Three different atoms in a one-dimensional trap

Atoms A, B and C of masses 2, 6 and 3 move on a continuous line, each in a harmonic trap with ħ = ω = 1. Pairs repel by gδ(x − x′), with g(AB) = 1, g(AC) = 1 and g(BC) = 3. E is the lowest level of odd parity of the internal motion, without the centre of mass's ½.

Bounds are rounded outwards (lower ones down, upper ones up). Gaps come from the printed numbers.

In mass-scaled coordinates this is a plane oscillator, where a pair of reduced mass μ makes a δ line of strength γ = g√μ: 1√(3/2) = 1.2247 for AB, 1√(6/5) = 1.0954 for AC and 3√2 = 4.2426 for BC. Each ordering fills a wedge of angle φ, with cos²φ = (3/2) × (6/5)/2² = 9/20 (47.87°) for BAC, cos²φ = (3/2) × 2/6² = 1/12 (73.22°) for ABC and cos²φ = (6/5) × 2/3² = 4/15 (58.91°) for ACB. Free levels are 2, 2, 4, 4, 4, 4, 6, 6, …, and hard cores on all three pairs give 1 + 180°/73.22° in ABC, so 2 ≤ E ≤ 3.459.

In the free states with (1, 0) and (0, 1) quanta along and across AB, √π V = 1.2247 × [[1, 0], [0, 0]] + 1.0954 × [[9/20, 0.4975], [0.4975, 11/20]] + 4.2426 × [[1/12, −0.2764], [−0.2764, 11/12]] ≈ [[2.071, −0.628], [−0.628, 4.492]], with eigenvalues 1.918 and 4.645, so first order estimates 2 + 1.918/√π = 3.082.

Weinstein weakens each line by letting it act on only n Hermite modes. With G their free resolvent, each negative eigenvalue of 1/γ + G(ε) is a level lifted above ε. Take ε = 2.74 and the mode x exp(−x²/2), which leaves 1.24 for the motion across. On one line G = Γ(−0.37)/2Γ(0.13) = −0.2662. Between lines whose directions differ by θ, √π G = Σⱼ C(2j, j) 4⁻ʲ cos²ʲ⁻¹θ (cos²θ − 2j sin²θ)/(2j + 2 − ε):
AB and AC, θ = 47.87°: √(9/20) × [−1/0.74 − (13/40)/1.26 − (189/640)/3.26 − (4617/25600)/5.26 − 0.0984/7.26 + …], so the whole series gives G = −0.6650
AB and BC, θ = 73.22°: √(1/12) × [−1/0.74 − (7/8)/1.26 − (43/384)/3.26 − (325/27648)/5.26 − 0.00115/7.26 + …], so G = −0.3392
AC and BC, θ = 180° − 58.91°: −√(4/15) × [−1/0.74 − (3/5)/1.26 − (4/15)/3.26 − (62/675)/5.26 − (98/3375)/7.26 + …], so G = 0.5629.
On AB, AC and BC, 1/γ + G = [[0.8165 − 0.2662, −0.6650, −0.3392], [−0.6650, 0.9129 − 0.2662, 0.5629], [−0.3392, 0.5629, 0.2357 − 0.2662]], with eigenvalues −0.351, −0.015 and 1.53. Of two free levels under 2.74, none can stay, so E ≥ 2.74. At 2.79, [[0.610, −0.637, −0.330], [−0.637, 0.706, 0.544], [−0.330, 0.544, 0.029]] lifts one of two, too few.

Rayleigh–Ritz with polynomials in each wedge's polar coordinates gives upper bounds. Gaps are relative to the shift from 2, about 0.758.
n | trial functions | lower | upper | gap | time
1 | 6 | 2.74 | 2.89 | 20% | 0.12 s
2 | 18 | 2.7566 | 2.7589 | 0.30% | 0.12 s
4 | 60 | 2.75744 | 2.75756 | 0.016% | 0.12 s
8 | 126 | 2.757539 | 2.757556 | 0.0022% | 0.16 s
16 | 270 | 2.7575531 | 2.7575559 | 0.00037% | 0.34 s
32 | 432 | 2.75755538 | 2.75755585 | 6.2×10⁻⁵% | 0.71 s
So 2.75755538 ≤ E ≤ 2.75755585. Eight modes give 2.238 without AB (whose trial ⟨V⟩ is 0.325), 2.359 without AC (whose trial ⟨V⟩ is 0.136) and 2.135 without BC (whose trial ⟨V⟩ is 0.021).

The same methods enclose the other low levels of this symmetry.
level | free | bounds (lower at n = 8) | all cores hard
second | 2 | [3.063339, 3.063382] | 1 + 180°/58.91° ≈ 4.056 in ACB
third | 4 | [4.121999, 4.122001] | 1 + 180°/47.87° ≈ 4.760 in BAC
fourth | 4 | [4.684583, 4.684636] | 3 + 180°/73.22° ≈ 5.458 in ABC
fifth | 4 | [4.98170, 4.98186] | 1 + 360°/73.22° ≈ 5.917 in ABC
sixth | 4 | [5.156208, 5.156210] | 3 + 180°/58.91° ≈ 6.056 in ACB

Scaling all couplings:
g(AB), g(AC), g(BC) | lower at n = 16 | upper
0.1, 0.1, 0.3 | 2.1045198 | 2.1045199
0.5, 0.5, 1.5 | 2.4537657 | 2.4537665
2, 2, 6 | 3.0669851 | 3.0669910
10, 10, 30 | 3.380041 | 3.380053